Delsarte–Yudin and Cohn–Woo three-point bounds for 52 particles on the sphere S⁵ with the Gaussian core exp(−2.5r²)

N = 52 classical particles lie on the unit sphere in ℝ⁶, and r is the chord between two. The energy E sums exp(−2.5r²) over all 1326 pairs, and E₀ is its minimum.

Bounds are rounded outwards (lower ones down, upper ones up). The percentages that pairs and triples leave or close come from the printed bounds.

With t = x·y = 1 − r²/2, a pair has f(t) = exp(5t − 5). The zonal polynomials of S⁵ are P₁ = t, P₂ = (6t² − 1)/5, P₃ = (8t³ − 3t)/5, P₄ = (80t⁴ − 48t² + 3)/35, P₅ = (24t⁵ − 20t³ + 3t)/7, P₆ = (112t⁶ − 120t⁴ + 30t² − 1)/21, … By the addition theorem, each structure factor S_k = 1 + (1/26) Σ_pairs P_k(t) is a sum of squares. For h = Σ c_k P_k,
E = 1352 c₀ − 26 h(1) + Σ_pairs (f − h) + 26 Σ_(k≥1) c_k S_k,
so E₀ ≥ 1352 c₀ − 26 h(1) if h ≤ f and c₁, c₂, … ≥ 0.

Where should h touch f? The uniform moments are ⟨t^j⟩ = 0, 1/6, 0, 1/16, 0, 1/32, … If S₁ to S_m vanished, a particle's 51 partners would have Σ t^j = 52⟨t^j⟩ − 1 = −1, 23/3, −1, 9/4, −1, 5/8, … up to j = m. Rule m, the Gauss or Radau quadrature for these sums, puts w partners at each root t of a polynomial. As f's derivatives are nonnegative, its Hermite interpolant there is an h ≤ f. Each has c_k ≥ 0, and proves E₀ ≥ 26 Σ w f. The last column is the rule's own 1 + Σ w P_(m+1)(t), which no real configuration can make negative. All entries are calculated from the unrounded t and w.
m | polynomial | t (w) | f(t) | lower bound | S_(m+1)
1 | 51t + 1 | −0.020 (51) | 0.006109 | 8.1 | −9.2
2 | (t + 1)(15t − 2) | −1 (6.88), 2/15 (44.12) | 4.540×10⁻⁵, 0.01312 | 15.0 | −9.2
3 | 27t² + 3t − 4 | −4/9 (23.14), 1/3 (27.86) | 0.0007302, 0.03567 | 26.27 | −2.3
4 | (t + 1)(16t² − t − 2) | −1 (1.44), −0.324 (26.33), 0.386 (23.22) | 4.540×10⁻⁵, 0.001336, 0.04646 | 28.96 | −1.2
5 | 40t³ + 24t² − 9t − 3 | −0.766 (4.61), −0.241 (25.23), 0.407 (21.16) | 0.0001463, 0.002022, 0.05148 | 29.666 | 2.2
At m = 6, the rule has a root outside (−1, 1). Rule 5 has S₇ = 2.8, S₈ = −0.25, S₉ = 0.076, S₁₀ = 1.5, S₁₁ = 1.2. Imposing S_k ≥ 0 up to k = 20 gives 29.683.

For an explicit h of degree 5, round the nodes to −0.8, −0.8, −0.2, −0.2, 0.4, 0.4 (doubled where h is tangent). Calculated unrounded and shown to 6 decimals, f's divided differences are
order 0: 0.000123, 0.000123, 0.002479, 0.002479, 0.049787, 0.049787
order 1: 0.000617, 0.003926, 0.012394, 0.078847, 0.248935
order 2: 0.005514, 0.014114, 0.110756, 0.28348
order 3: 0.014332, 0.080535, 0.287874
order 4: 0.055169, 0.172783
order 5: 0.098011
h = 0.000123 + 0.000617(t + 0.8) + 0.005514(t + 0.8)² + 0.014332(t + 0.8)²(t + 0.2) + 0.055169(t + 0.8)²(t + 0.2)² + 0.098011(t + 0.8)²(t + 0.2)²(t − 0.4)
= 0.006389 + 0.030817t + 0.083749t² + 0.175636t³ + 0.211987t⁴ + 0.098011t⁵
= 0.033597 + 0.115057 P₁ + 0.175784 P₂ + 0.16082 P₃ + 0.092744 P₄ + 0.028587 P₅.
Here f − h = (t + 0.8)²(t + 0.2)²(t − 0.4)² f⁽⁶⁾(ξ)/720 ≥ 0, h(1) = 0.60659 and E₀ ≥ 29.65.

Could real particles follow rule 5? Call its shells A, B, C. The polynomials ℓ_a = Σ ℓ_ak P_k that are 1 on shell a and 0 on the others are 0.1116 − 0.2694 P₁ + 1.3533 P₂, 0.4259 − 1.0565 P₁ − 2.4509 P₂, 0.4624 + 1.3259 P₁ + 1.0976 P₂. Sums of their products would be uniform averages, so a pair in shell c, at t, would carry 52 Σ ℓ_ak ℓ_bk P_k(t)/n_k − ℓ_a(1)δ_bc − ℓ_b(1)δ_ac triangles with the other sides a and b, where n_k = 1, 6, 20 counts harmonics. The table uses the unrounded t and ℓ, and takes each triangle on one of its sides.
ab on c | Gram determinant | count
AA on A | −1.658 | 0.175
AB on A | −0.514 | −0.681
AC on A | 0.138 | 4.116
BB on A | 0.209 | 9.896
BC on A | 0.34 | 16.016
CC on A | −0.171 | 1.027
BB on B | 0.798 | 11.231
BC on B | 0.766 | 11.192
CC on B | 0.532 | 7.042
CC on C | 0.638 | 11.539
The count is negative for AB on A. The count is positive, although a negative determinant forbids the triangle, for AA on A and CC on A.

For three distinct particles x, y, z let u = x·y, v = x·z, p = y·z − uv and q = (1 − u²)(1 − v²). The zonal polynomials of the azimuths about x become Q₀ = 1, Q₁ = p, Q₂ = (5p² − q)/4, Q₃ = (7p³ − 3pq)/4, Q₄ = (21p⁴ − 14p²q + q²)/8, Q₅ = (33p⁵ − 30p³q + 5pq²)/8, … Averaged over triples, M_k[i, j] = 50⟨u^i v^j Q_k⟩ + ⟨u^(i+j) (1 − u²)^k⟩ is positive semidefinite, by the same addition theorem, and the Gram determinant requires q ≥ p². A semidefinite program adds this up to total degree D, and interval arithmetic verifies its bound.
D | moments | nearest shells t (w) with w > 0.06, uncertified | lower bound | seconds
10 | 66 | −1 (0.1), −0.79 (3.4), −0.51 (3.2), −0.22 (23.3), 0.41 (20.9) | 29.748 | 0.9
12 | 101 | …, −0.88 (1.5), −0.56 (6.3), −0.21 (21.8), 0.25 (2.3), 0.42 (19) | 29.824 | 1.0
14 | 146 | …, −0.55 (4.9), −0.36 (8.3), −0.14 (15.5), 0.36 (7.3), 0.43 (13.3) | 29.860 | 3.9
16 | 203 | …, −0.43 (9.8), −0.19 (14.5), −0.04 (3.5), 0.41 (19.5), 0.52 (0.8) | 29.915 | 10
At D = 16 the partners aren't all resolved into sharp shells. Each t is a group's mean, and the rms spread about the means is 0.05.

The best of 1000 numerical descents has, numerically, 6 kinds of site (12 + 12 + 12 + 12 + 2 + 2), with t from −1 to 0.561. Its verified energy gives 29.915 ≤ E₀ ≤ 30.175. Random positions average 50.05, so the correlation energy (the amount that the upper bound saves) is 19.88. Pairs alone leave 2.5% of the correlation energy. Triples close 13.2% of that at D = 10, 28.7% at D = 12, 36.0% at D = 14 and 47.2% at D = 16, leaving 1.3%.

At D = 12 the gain over pairs (uncertified) falls to 83% without M₀, 33% without M₁, 41% without M₂ and 73% without M₃. It stays above 95% without any one of q ≥ p², M₄ and M₅. These tests don't cover the other constraints. At D = 16, S₁ to S₉ are 0.00010, 0.00092, 0, 0.0018, 0.072, 2.5, 1.7, 0.64, 0.24 in the relaxed optimum (where 0 means under 10⁻⁴) and 0, 0.00072, 0, 0.0045, 0, 3.4, 0, 1.7, 0 in the trial. On the trial, the certificate's slack comes from penalized triangles (54%), M₄ (21%), M₃ (12%) and smaller terms (13%).